Quantum bond vibrations in planar cyclooctatetraene, C₈H₈

In a Su–Schrieffer–Heeger model without Coulomb terms, 8 π electrons in all, each of spin ½, move on 8 carbon atoms, bonded along 1–2–3–4–5–6–7–8–1. The one-electron matrix h has −t on each of the 8 bonds, and each t is the coordinate of its own untruncated oscillator, with the potential (t − 1)²/κ and the quantum ω. In units of an unstrained bond's hopping, κ = 0.6 and ω = 0.05. Enclose the ground energy E, counted from the free oscillators' zero-point energy.

Bounds are rounded outwards (lower ones down, upper ones up), and both terms of a bond's energy are rounded so as to lower it. The tables' gaps come from the printed numbers.

At t = 1, det(x + h) = x²(x − 2)(x + 2)(x² − 2)². The occupied Hückel levels are −2.000, −1.414, −1.414, 0, which before rounding give −9.657. A Lewis structure that doubles 1–8, 2–3, 4–5, 6–7, at t = 1.6, gives E ≤ −4·2.6 = −10.4.

At any geometry the electrons' energy is at least −tr|X|, with X = h − μ, and tr|X| ≤ tr(A + XA⁻¹X)/2 for every matrix A > 0. That is quadratic in the t's, so H lies above a set of softened harmonic oscillators. For μ = 0 and a diagonal A, each atom adds −A/2. A bond gains −ct², with c the mean of 1/A on its two atoms, and its ground energy is −c/(1 − κc) + (ω/2)(√(1 − κc) − 1).
A = 2, as in McClelland's bound, gives E ≥ −8·1 − 8(0.7143 + 0.0041) = −13.7472.

From above, relaxing the bonds to t = 1 + κp, with p the bond order, moves the levels to −2.72, −1.94, −1.94, −0.35, at an elastic cost of 2.151. From the unrounded levels, that determinant gives E ≤ −11.760, and mixing in states with one phonon and one electron–hole pair gives E ≤ −11.771 (20 ms). The unrounded levels' HOMO–LUMO gap goes from 0 to 0.710. The tables give upper minus lower bound relative to the upper bound's gain over Hückel, here 2.114. The choice A = |X|, with μ at the Fermi level, makes the inequality exact at one geometry. At the relaxed one its diagonal is 1.74, 1.74, 1.74, 1.74, 1.74, 1.74, 1.74, 1.74. The first row is worked above, and the last bound is a separate certificate with a full matrix A.
A | E ≥ | gap
a number | −13.7472 | 93%
|X| with every t ≈ 1.36 | no bound: A is singular | undefined
|X| at the relaxed geometry | no bound: the oscillators are unstable | undefined
optimized (60 ms) | −11.853 | 3.9%

The optimized A leaves frequencies of 0.04, 0.33, 0.33, 0.61, 0.61, 0.79, 0.79, 0.86 times ω. Against the determinant it loses 0.093, 0.66% of that in the potential's minimum and 99.34% in zero-point energy, while the phonon admixture gains 0.011. Uncertified:
bonds | relaxed t | mean t in the lower bound
1–2, 3–4, 5–6, 7–8 | 1.54 | 1.36
1–8, 2–3, 4–5, 6–7 | 1.18 | 1.36

one change | range of relaxed t | E ≥, relaxed A | E ≥, optimized A | E ≤ | gap
ω = 0.03 | as above | unstable | −11.816 | −11.767 | 2.3%
ω = 0.3 | as above | unstable | −12.263 | −11.820 | 20%
ω = 0.5 | as above | unstable | −12.527 | −11.853 | 31%
ω = 1 | as above | unstable | −13.076 | −11.919 | 51%
κ = 0.1 | 1.03 to 1.09 | unstable | −10.067 | −10.002 | 19%
κ = 0.2 | 1.07 to 1.17 | unstable | −10.425 | −10.351 | 11%
κ = 0.3 | 1.10 to 1.26 | unstable | −10.779 | −10.702 | 7.4%
κ = 1.2 | 1.32 to 2.11 | unstable | −14.051 | −13.962 | 2.1%
κ = 1.5 | 1.37 to 2.40 | unstable | −15.171 | −15.079 | 1.7%